Temple and Schur bounds for Cr₃V as a three-armed star

Site 1 is V⁴⁺ (s = 1/2); sites 2, 3, 4 are Cr³⁺ (s = 3/2). H = Σ J Sᵢ·Sⱼ over 3 bonds (model values, cm⁻¹):
J = 11 on 1–4
J = 10 on 1–2, 1–3
Bound E(S), the lowest energy of total spin S, and find the ground state's spin.

Bounds are rounded outwards (lower ones down, upper ones up), and the squared elements w and the terms of Schur's sum are rounded up. Errors and differences come from the printed numbers.

With S(…) summing spins, H is H₀ = 10 S₁·S(2,3,4) plus V = S₁·S₄. If S(2,4) and S(2,3,4) have spins a and b, H₀ has Kambe's levels ε = −5 b(b+1) + 5 S(S+1) − 3.75. Also S₁·S₄ ≥ −(1/2)×(3/2 + 1) = −1.25.

By Weyl, a sector's nth level is at least its nth ε − 1.25; ρ is this bound for n = 2. Its first Kambe state has ⟨H⟩ = η ≥ E, where each bond of V adds J × projection factors × the dot product of the groups it joins. V's squared elements w to other states follow from 6j symbols, and only nonzero ones are listed. Temple gives E ≥ η − Σw/(ρ − η) if η < ρ. The Schur complement gives E ≥ L if L < ρ and Σ w/(ε − 1.25 − L) ≤ η − L.

S = 4, 3 multiplets: (a, b) = (3, 9/2) at ε = −27.5, (2, 7/2) at 17.5, (3, 7/2) at 17.5.
  η = −27.5 + 1×(1/3)×(−11/4) = −341/12, between −28.416667 and −28.416666, and ρ = 16.25.
  To (2, 7/2) at 17.5: w < 0.41667
  To (3, 7/2) at 17.5: w < 0.13889
  Temple: E ≥ −28.416667 − 0.55556/44.666666 ≥ −28.42911.
  Schur: L = −28.42911 works, as 0.41667/44.67911 + 0.13889/44.67911 ≤ 0.009326 + 0.003109 = 0.012435 ≤ 0.012443.

S = 3, 5 multiplets: (a, b) = (2, 7/2) at ε = −22.5, (3, 7/2) at −22.5, (1, 5/2) at 12.5, (2, 5/2) at 12.5, …
  η = −22.5 + 1×(2/7)×(−9/4) = −162/7, between −23.14286 and −23.14285. The lowest ε is degenerate, so Weyl's E ≥ −23.75 stands.

Diagonalization certifies −28.42866 ≤ E(4) ≤ −28.42865. Errors from that upper end, relative to η − E ≈ −28.416666 + 28.42865 = 0.011984, with Schur and Ritz keeping the lowest Kambe states exactly:
  Weyl: ≥ −28.75 (2681%)
  Temple: ≥ −28.42911 (3.8%)
  1 state: ≥ −28.42911 (3.8%), ≤ −28.416666 (100%)
Second-order perturbation theory, −28.416666 − 0.41667/45 − 0.13889/45 ≈ −28.42901, is too low by 3.0% of η − E.

For other spins Weyl gives E(2) ≥ −18.75 from (1, 5/2), E(1) ≥ −13.75 from (0, 3/2), E(0) ≥ −8.75 from (1, 1/2), and no less for the rest. So S = 4 is lowest, by between −23.75 + 28.42865 = 4.67865 and −23.14285 + 28.42866 = 5.28581 cm⁻¹.